Testing a 2-RDM bound against second-order perturbation theory: three C–H σ bonds and one lone pair of 1,1,1-trifluoroethane with its C1–H8 bond stretched to 1.25 Å

1,1,1-trifluoroethane (C₂H₃F₃, SMILES CC(F)(F)F, with its heavy atoms numbered from the left), with its C1–H8 bond stretched from 1.09 to 1.25 Å. Bond lengths in Å: C1–H6, C1–H7 1.09. We keep 8 electrons in 7 localized RHF/6-31G orbitals, and freeze the other 34. Filled in the mean field: 1 = σ(C1–H6), 2 = σ(C1–H7), 3 = p(F4), 4 = σ(C1–H8). Empty: 5 = σ*(C1–H8), 6 = σ*(C1–H6), 7 = σ*(C1–H7).

H = Σ h_pq E_pq + ½ Σ (pq|rs)(E_pq E_rs − δ_qr E_ps), where E_pq = a_p†a_q + b_p†b_q, and a and b annihilate up and down electrons. Our bounds are for this finite model, defined by these rounded integrals, with h_pq = h_qp, (pq|rs) = (qp|rs) = (rs|pq) and all others zero. Repulsion integrals under 15 were replaced by their mean field. All energies are in millihartree.
h11 = −3411, h22 = −3351, h33 = −2802, h44 = −3235, h55 = −2577, h66 = −2516, h77 = −2476, h12 = −144, h13 = −8, h14 = −128, h15 = −51, h16 = −337, h17 = −53, h23 = 20, h24 = −128, h25 = −51, h26 = −53, h27 = −391, h34 = −8, h37 = −25, h45 = −377, h46 = −19, h47 = −19, h56 = 32, h57 = 32, h67 = 30
(11|11) = 683, (11|22) = 412, (11|33) = 213, (11|44) = 396, (11|55) = 403, (11|66) = 634, (11|77) = 414, (22|22) = 683, (22|33) = 183, (22|44) = 396, (22|55) = 403, (22|66) = 414, (22|77) = 634, (33|33) = 892, (33|44) = 210, (33|55) = 204, (33|66) = 206, (33|77) = 186, (44|44) = 622, (44|55) = 594, (44|66) = 395, (44|77) = 395, (55|55) = 612, (55|66) = 403, (55|77) = 403, (66|66) = 638, (66|77) = 415, (77|77) = 638
(12|12) = 19, (14|14) = 19, (15|15) = 20, (16|16) = 157, (17|17) = 21, (24|24) = 19, (25|25) = 20, (26|26) = 21, (27|27) = 157, (45|45) = 160, (46|46) = 18, (47|47) = 18, (56|56) = 19, (57|57) = 19, (67|67) = 20
(11|12) = 20, (11|14) = 17, (11|26) = 27, (11|27) = 97, (11|45) = 103, (11|46) = 25, (11|47) = −16, (11|57) = −24, (22|12) = 20, (22|16) = 97, (22|17) = 27, (22|24) = 17, (22|45) = 103, (22|46) = −16, (22|47) = 25, (22|56) = −24, (33|27) = 27, (33|37) = 25, (44|14) = 22, (44|15) = 25, (44|16) = 88, (44|24) = 22, (44|25) = 25, (44|27) = 88, (44|67) = −21, (55|14) = 16, (55|15) = 20, (55|16) = 95, (55|24) = 16, (55|25) = 20, (55|27) = 95, (55|45) = −16, (55|67) = −17, (66|16) = −20, (66|26) = 20, (66|27) = 99, (66|45) = 105, (66|46) = 19, (66|57) = −18, (77|16) = 99, (77|17) = 20, (77|27) = −20, (77|45) = 105, (77|47) = 19, (77|56) = −18
(12|17) = 17, (12|26) = 17, (12|67) = 15, (14|15) = 18, (14|46) = 16, (14|56) = 15, (15|46) = 15, (15|56) = 17, (16|27) = 41, (16|45) = 42, (17|26) = 15, (17|67) = 17, (24|25) = 18, (24|47) = 16, (24|57) = 15, (25|47) = 15, (25|57) = 17, (26|67) = 17, (27|45) = 42, (46|56) = 17, (47|57) = 17

To see why a bound on the energy E of the lowest singlet is loose, we weaken the correlation. Let F = Σ ε_p n_p, where ε is the diagonal of the Fock matrix, and replace H by F + λ(H − F). Does the bound get the energy right to second order in λ, and which conditions make it do so? The variational 2-RDM (two-electron reduced density matrix) lower bound, or bootstrap, is a semidefinite program. Its unknowns are the one- and two-body moments (expectation values), and it minimizes ⟨H⟩ under conditions that the true state meets. The moments that it finds, the minimizer, need not be those of any state. They can be taken real, and averaged over spin rotations. We start with the sum rules ⟨N⟩ = 8, ⟨E_pq N⟩ = 8⟨E_pq⟩ and ⟨S²⟩ = 0, and with ⟨O†O⟩ ≥ 0 for every O that removes two electrons (the P condition), adds two (Q) or moves one (G). At each step we try further conditions, shortlist them by their results, and from that list keep the cheapest that gains at least half as much as the best, as λ → 0 when we aim at weak coupling and otherwise at λ = 1. But if we aim at weak coupling and some get the second order right, we keep the cheapest of those.

For orbital 1, say, α1 = a1†a1, β1 = b1†b1, α1′ = 1 − α1, n1 = E11, m1 = 2 − n1, S1 is its spin, and z1, s1 and d1 project on zero, single and double occupation. A configuration lists the number of electrons in each orbital. The upper bound comes from a trial state, here the lowest singlet eigenvector, at −15647.681. Its main configurations, with their weights rounded down, are 2222000 96.5%, 2220200 1.3%, 2022002 0.78%, 0222020 0.78%, 2121101 0.14%, 1221110 0.14%. Numbers are computed in floating point unless they are called proved. Proved bounds are rounded outwards. Unproved energies and gains can be off by 1 in their last digit, as we round them so that they add up. Working uses the printed numbers, an expectation value given without working uses the unrounded moments, and a 0 may be a small number rounded.

The ε_p = h_pp + Σ_i [2(pp|ii) − (pi|pi)], summed over filled i, are −724, −724, −698, −647, 431, 586 and 586. The mean-field determinant has ⟨H⟩ = −15592.
Second-order perturbation theory lowers the energy by λ² times the sum over excitations of a squared matrix element divided by the rise in F. That is 160²/2156 ≈ 11.87 for 44→55, 157²/2620 ≈ 9.41 for 11→66, 157²/2620 ≈ 9.41 for 22→77, 4(15² − 15·42 + 42²)/2388 ≈ 2.28 for 14→56, 4(15² − 15·42 + 42²)/2388 ≈ 2.28 for 24→57, 4(41² − 41·15 + 15²)/2620 ≈ 1.97 for 12→67, 20²/2310 ≈ 0.17 for 11→55, 20²/2310 ≈ 0.17 for 22→55 and 0.61 for the rest, which add up to 38.17.

At λ = 1, ½ and ¼, the lowest singlet's energy less the determinant's, divided by λ², is −55.681, −44.957 and −41.231. The gaps that P, Q and G leave, divided by λ², are 3.837, 2.752 and 2.334. Their limit as λ → 0 comes from another semidefinite program, for the first- and second-order changes in the moments, and is 1.988. It isn't zero, so P, Q and G get even the second-order energy wrong.

Step 1. We aim at weak coupling, and look at λ = ¼, with the lowest eigenvector there as the trial state. We show a few of the moments, rounded, in units of 10⁻⁶. We mostly pick ones that differ a lot from the trial state's, or that a test below depends on.
moment | meaning | trial state | minimizer
m1m2 | holes in σ(C1–H6) times holes in σ(C1–H7) | 51 | 177
m1m4 | holes in σ(C1–H6) times holes in σ(C1–H8) | 65 | 195
m2n7 | holes in σ(C1–H7) times electrons in σ*(C1–H7) | 1177 | 1341
m4n5 | holes in σ(C1–H8) times electrons in σ*(C1–H8) | 1789 | 1969
n6n7 | electrons in σ*(C1–H6) times electrons in σ*(C1–H7) | 51 | 194
E61² | a pair from σ(C1–H6) to σ*(C1–H6) | −32586 | −34944
E75² | a pair from σ*(C1–H8) to σ*(C1–H7) | 154 | 209
Against the trial state, the minimizer changes the terms of H that move no electrons by +0.151. Among the others, it saves most on moving a pair from σ(C1–H6) to σ*(C1–H6) (−0.093), then a pair from σ(C1–H7) to σ*(C1–H7) (−0.093), then a pair from σ(C1–H8) to σ*(C1–H8) (−0.084).
With K = n5 + n6 + n7 electrons excited, ⟨K(K − 1)⟩/⟨K⟩ would be 1 for double excitations alone. It is 1.00 in the trial state and 1.37 in the minimizer, whose excitations come in larger bunches.

To leading order, a double excitation's probability is the square of its amplitude, the moment that moves two electrons from given filled to given empty spin orbitals. So the sum of those squares, divided by half the number of excited electrons, should be at most 1 to that order. It is 0.999 in the trial state and 1.059 in the minimizer, which gets more amplitude than it pays for in excited electrons.

To find the numbered tests, we scan thousands of simple inequalities at the minimizer, and pick a few that it breaks, favouring short ones with a large estimated gain.

Erdahl's T2 condition is ⟨O†O + OO†⟩ ≥ 0 for any sum O of products of a creator followed by two annihilators. The three-body terms cancel.
(1) This tests the amplitude for moving two electrons from σ(C1–H6) and σ*(C1–H8) to σ(C1–H8) and σ*(C1–H6) with the T2 operators u = E14a5, v = E65a5 and w = E41a5, writing (u,v) for ⟨u†v + vu†⟩.
(u,u) = ⟨m4 − ½ m1m4 + ½ m1n5 − ½ m4n5 − 2 S1·S4⟩ = 1025 − ½(195) + ½(189) − ½(1969) − 2(−22) = 81.5
(v,v) = ⟨½ n6 + d5 − ½ n5n6⟩ = ½(707) + 474 − ½(187) = 734
(w,w) = ⟨m1 − ½ m1m4 − ½ m1n5 + ½ m4n5 − 2 S1·S4⟩ = 707 − ½(195) − ½(189) + ½(1969) − 2(−22) = 1543.5
(u,v) = ⟨½ E41E65⟩ = ½(−623) = −311.5
(u,w) = ⟨E41²⟩ = 211
(v,w) = ⟨½ E14E65⟩ = ½(−35) = −17.5
For O = 7u + 3v − w, (O,O) = 49(81.5) + 9(734) + 1543.5 + 42(−311.5) − 14(211) − 6(−17.5) = −3789, which is impossible. The trial state gives 1693.

T1 is like T2, but for products of three annihilators.
(2) This tests the amplitude for moving a pair from σ*(C1–H8) to σ*(C1–H7) with the T1 operators u = a2a7b7, v = a2a5b5 and w = a2a6b6.
(u,u) = ⟨α2α7β7 + α2′α7′β7′⟩ = ⟨½ m2 + d7 − ½ m2n7⟩ = ½(707) + 317 − ½(1341) = 0
(v,v) = ⟨α2α5β5 + α2′α5′β5′⟩ = ⟨½ m2 + d5 − ½ m2n5⟩ = ½(707) + 474 − ½(189) = 733
(w,w) = ⟨α2α6β6 + α2′α6′β6′⟩ = ⟨½ m2 + d6 − ½ m2n6⟩ = ½(707) + 317 − ½(186) = 577.5
(u,v) = ⟨a7†b7†b5a5⟩ = ⟨½ E75²⟩ = ½(209) = 104.5
(u,w) = ⟨a7†b7†b6a6⟩ = ⟨½ E76²⟩ = ½(173) = 86.5
(v,w) = ⟨a6†b6†b5a5⟩ = ⟨½ E65²⟩ = ½(209) = 104.5
For O = 9u − v − w, (O,O) = 81(0) + 733 + 577.5 − 18(104.5) − 18(86.5) + 2(104.5) = −1918.5, which is impossible. The trial state gives 142.

T2′ extends T2 by letting each of its two squares add its own single annihilators, on any of the same orbitals, to O. Braces limit O to some orbitals. Three sets in braces give the orbitals for each of O's three factors. Doublet or quartet limits O to that spin. We can ask that a few orbitals have a positive reduced density matrix, with only the electron numbers and spins that the other orbitals can complete. Its higher moments are new unknowns, shared with any other condition on those orbitals.
A condition's cost is its number of Lagrange multipliers: one for an equation or inequality, and r(r + 1)/2 for each spin block with r rows, which makes 3724 for P, Q and G.
Several candidates are chosen in advance, with each factor on all the filled or all the empty orbitals. They include two blocks of T2′ that we already expect, together, to get the second order right. To search for good orbitals for another condition, we estimate the gains of many choices at the λ that we look at, solve with up to three of the most promising, and list the best at that λ. Other candidates may just take the orbitals of a numbered test. In all we solve with 14 conditions, and list 12.
condition | cost | gap/λ² at 1 | at ½ | at ¼ | as λ → 0
(2) alone | 1 | 3.737 | 2.612 | 2.183 | 1.841
quartet T1 | 630 | 3.656 | 2.700 | 2.310 | 1.988
T2 on {1,2,3,4}†{5,6,7}{5,6,7} | 744 | 3.837 | 2.752 | 2.334 | 1.988
density matrix of {1,4,5,6} | 902 | 2.694 | 1.778 | 1.471 | 1.228
T1 on {1,2,3,4}{1,2,3,4}{5,6,7} | 1347 | 1.632 | 0.468 | 0.288 | 0.236
T2′ on {1,2,3,4}†{5,6,7}{5,6,7} | 1353 | 2.157 | 0.778 | 0.390 | 0.131
doublet T2 on {1,4,5,6} | 2080 | 2.815 | 1.840 | 1.518 | 1.278
T2′ on {5,6,7}†{1,2,3,4}{1,2,3,4} | 2124 | 2.377 | 0.846 | 0.387 | 0.069
doublet T1 on {1,4,5,7}{1,2,5,6,7}{2,4,5,6,7} | 2346 | 0.625 | 0.169 | 0.129 | 0.155
T2′ on {1,2,6,7} | 2928 | 2.798 | 1.884 | 1.572 | 1.331
T2 on {5,6,7}†{1,2,3,4}{5,6,7} | 3294 | 1.601 | 0.468 | 0.256 | 0.182
T2′ on {1,2,3,4}†{5,6,7}{5,6,7} plus T2′ on {5,6,7}†{1,2,3,4}{1,2,3,4} | 3477 | 2.084 | 0.684 | 0.290 | 0.000
The cheapest that gets the second order right, to these digits, is T2′ on {1,2,3,4}†{5,6,7}{5,6,7} plus T2′ on {5,6,7}†{1,2,3,4}{1,2,3,4}. We keep T2′ on {1,2,3,4}†{5,6,7}{5,6,7} plus T2′ on {5,6,7}†{1,2,3,4}{1,2,3,4}.

Step 2. We aim at full strength, and look at λ = 1. The unit is now 10⁻⁵.
moment | meaning | trial state | minimizer
m1m4 | holes in σ(C1–H6) times holes in σ(C1–H8) | 221 | 1205
m1n7 | holes in σ(C1–H6) times electrons in σ*(C1–H7) | 200 | 1031
m2n7 | holes in σ(C1–H7) times electrons in σ*(C1–H7) | 3529 | 3932
n6n7 | electrons in σ*(C1–H6) times electrons in σ*(C1–H7) | 158 | 1220
E61² | a pair from σ(C1–H6) to σ*(C1–H6) | −17887 | −18520
Against the trial state, the minimizer changes the terms of H that move no electrons by +4.24. Among the others, it saves most on moving a pair from σ(C1–H6) to σ*(C1–H6) (−0.99), then a pair from σ(C1–H7) to σ*(C1–H7) (−0.99), then a pair from σ(C1–H8) to σ*(C1–H8) (−0.54).
⟨K(K − 1)⟩/⟨K⟩ is 1.76, against 1.05 in the trial state.

(3) An odd number of electrons in σ(C1–H6), σ(C1–H7) and σ*(C1–H7) leaves a net spin. With Y = m1 + m2 − n7 − 1 and T = S1 + S2 + S7, Y + 2Tz is odd, so its square is at least 1, and averaging over rotations gives 3Y² + 4T² ≥ 3.
⟨Y²⟩ = ⟨1 − m1 − m2 + 3 n7 + 2 z1 + 2 z2 + 2 d7 + 2 m1m2 − 2 m1n7 − 2 m2n7⟩ = 100000 − 2123 − 2124 + 3(2102) + 2(940) + 2(941) + 2(964) + 2(764) − 2(1031) − 2(3932) = 99351
⟨T²⟩ = ⟨¾ s1 + ¾ s2 + ¾ s7 + 2 S1·S2 + 2 S1·S7 + 2 S2·S7⟩ = ¾(243) + ¾(243) + ¾(173) + 2(−109) + 2(55) + 2(−76) ≈ 234
⟨3Y² + 4T² − 3⟩ = 3(99351) + 4(234) − 300000 = −1011, which is impossible. The trial state gives 709.

(4) This tests the amplitude for moving a pair from σ(C1–H6) to σ(C1–H8) with the T2 operators u = b1†a4a5 and v = b4†a1a5.
(u,u) = ⟨β1′α4α5 + β1α4′α5′⟩ = ⟨½ m4 − ¼ m1m4 + ¼ m1n5 − ¼ m4n5 + ⅓ S1·S4 + ⅓ S1·S5 + ⅓ S4·S5⟩ = ½(3178) − ¼(1205) + ¼(1012) − ¼(6085) + ⅓(−71) + ⅓(19) + ⅓(−88) ≈ −27.2, which is already impossible
(v,v) = ⟨α1β4′α5 + α1′β4α5′⟩ = ⟨½ m1 − ¼ m1m4 − ¼ m1n5 + ¼ m4n5 + ⅓ S1·S4 + ⅓ S1·S5 + ⅓ S4·S5⟩ = ½(2123) − ¼(1205) − ¼(1012) + ¼(6085) + ⅓(−71) + ⅓(19) + ⅓(−88) ≈ 1982
(u,v) = ⟨−a4†b4†b1a1⟩ = ⟨−½ E41²⟩ = −½(533) = −266.5
For O = 8u + v, (O,O) = 64(−27.2) + 1982 + 16(−266.5) ≈ −4023, which is impossible. The trial state gives 2243.

We solve with 12 conditions, and list 7.
condition | cost | gap/λ² at 1 | at ½ | at ¼ | as λ → 0
(3) for every choice of orbitals | 35 | 2.062 | 0.679 | 0.288 | 0.000
T2 on {1,4,5} | 423 | 2.037 | 0.664 | 0.281 | 0.000
T1 on {1,2,3,4}{5,6,7}{5,6,7} | 744 | 1.280 | 0.312 | 0.121 | 0.000
T1 on {1,2,3,4}{1,2,3,4}{5,6,7} | 1347 | 1.277 | 0.290 | 0.111 | 0.000
T1 on {1,2,4,5,6,7} | 2695 | 0.451 | 0.115 | 0.048 | 0.000
T2′ on {1,2,6,7} | 2928 | 1.668 | 0.545 | 0.230 | 0.000
T2′ on {2,4,5,6,7}†{1,4,5}{5,6,7} | 5573 | 1.157 | 0.329 | 0.135 | 0.000
We keep T1 on {1,2,4,5,6,7}.

Step 3. We aim at full strength, and look at λ = 1. The unit is now 10⁻⁴.
moment | meaning | trial state | minimizer
m1m4 | holes in σ(C1–H6) times holes in σ(C1–H8) | 22 | 39
m2m4 | holes in σ(C1–H7) times holes in σ(C1–H8) | 22 | 39
m4n6 | holes in σ(C1–H8) times electrons in σ*(C1–H6) | 24 | 41
E61² | a pair from σ(C1–H6) to σ*(C1–H6) | −1789 | −1807
E72² | a pair from σ(C1–H7) to σ*(C1–H7) | −1789 | −1808
Against the trial state, the minimizer changes the terms of H that move no electrons by +1.01. Among the others, it saves most on moving a pair from σ(C1–H7) to σ*(C1–H7) (−0.29), then a pair from σ(C1–H6) to σ*(C1–H6) (−0.29), then two electrons from σ(C1–H7) and σ(C1–H8) to σ*(C1–H8) and σ*(C1–H7) (−0.21).

We solve with 5 conditions, and list 4.
condition | cost | gap/λ² at 1 | at ½ | at ¼ | as λ → 0
T2 on {5,6,7}†{1,2,3,4}{5,6,7} | 3294 | 0.385 | 0.103 | 0.044 | 0.000
T2 on {1,2,3,4}†{1,2,3,4}{5,6,7} | 5832 | 0.390 | 0.104 | 0.044 | 0.000
doublet T2 on {2,4,5,6,7}†{5,6,7}{1,2,4,6} | 6670 | 0.338 | 0.090 | 0.038 | 0.000
T2 on {2,4,5,6,7}†{5,6,7}{1,2,4,6} | 8210 | 0.337 | 0.090 | 0.038 | 0.000
We keep T2 on {5,6,7}†{1,2,3,4}{5,6,7}.

Step 4. We aim at full strength, and look at λ = 1.
moment | meaning | trial state | minimizer
m4n6 | holes in σ(C1–H8) times electrons in σ*(C1–H6) | 24 | 31
m4n7 | holes in σ(C1–H8) times electrons in σ*(C1–H7) | 24 | 31
n6n7 | electrons in σ*(C1–H6) times electrons in σ*(C1–H7) | 16 | 23
E61² | a pair from σ(C1–H6) to σ*(C1–H6) | −1789 | −1804
E72² | a pair from σ(C1–H7) to σ*(C1–H7) | −1789 | −1805
Against the trial state, the minimizer changes the terms of H that move no electrons by +0.92. Among the others, it saves most on moving a pair from σ(C1–H7) to σ*(C1–H7) (−0.24), then a pair from σ(C1–H6) to σ*(C1–H6) (−0.24), then two electrons from σ(C1–H7) and σ(C1–H8) to σ*(C1–H8) and σ*(C1–H7) (−0.15).

condition | cost | gap/λ² at 1 | at ½ | at ¼ | as λ → 0
T1 on {1,2,3,4}{1,2,3,4}{5,6,7} | 1347 | 0.385 | 0.103 | 0.044 | 0.000
density matrices of {1,2,4,7} and {4,5,6,7} | 1804 | 0.299 | 0.072 | 0.029 | 0.000
all of T1 | 6958 | 0.384 | 0.103 | 0.044 | 0.000
T2 on {1,2,4,5,6,7}†{1,2,4,6,7}{1,2,4,6,7} | 13155 | 0.319 | 0.076 | 0.032 | 0.000
We keep the density matrices of {1,2,4,7} and {4,5,6,7}.

At λ = 1 the gap is now 0.299, and the error in the second-order energy has gone from 1.988 to 0.000. Leaving out each addition in turn would lose 0.050, 0.399, 0.007 and 0.086 at λ = 1. For comparison, P, Q and G would leave 0.528 with all of T1 at a cost of 6958, or 0.040 with all of T2′ at a cost of 74781.

For the conditions that we kept, the Lagrange multipliers write H as a constant plus terms with nonnegative expectation values (a sum-of-squares certificate, too long to print). Rounding them and the trial state, checking in exact arithmetic and rounding the result outwards proves −15647.981 ≤ E ≤ −15647.680.
Evaluating the certificate in the trial state shows where the remaining gap is, rounded so as to add up: 0.003 in P, 0.031 in Q, 0.116 in G, 0.009 in T2′ on {1,2,3,4}†{5,6,7}{5,6,7} plus T2′ on {5,6,7}†{1,2,3,4}{1,2,3,4}, 0.061 in T1 on {1,2,4,5,6,7}, 0.015 in T2 on {5,6,7}†{1,2,3,4}{5,6,7} and 0.064 in the density matrices of {1,2,4,7} and {4,5,6,7}.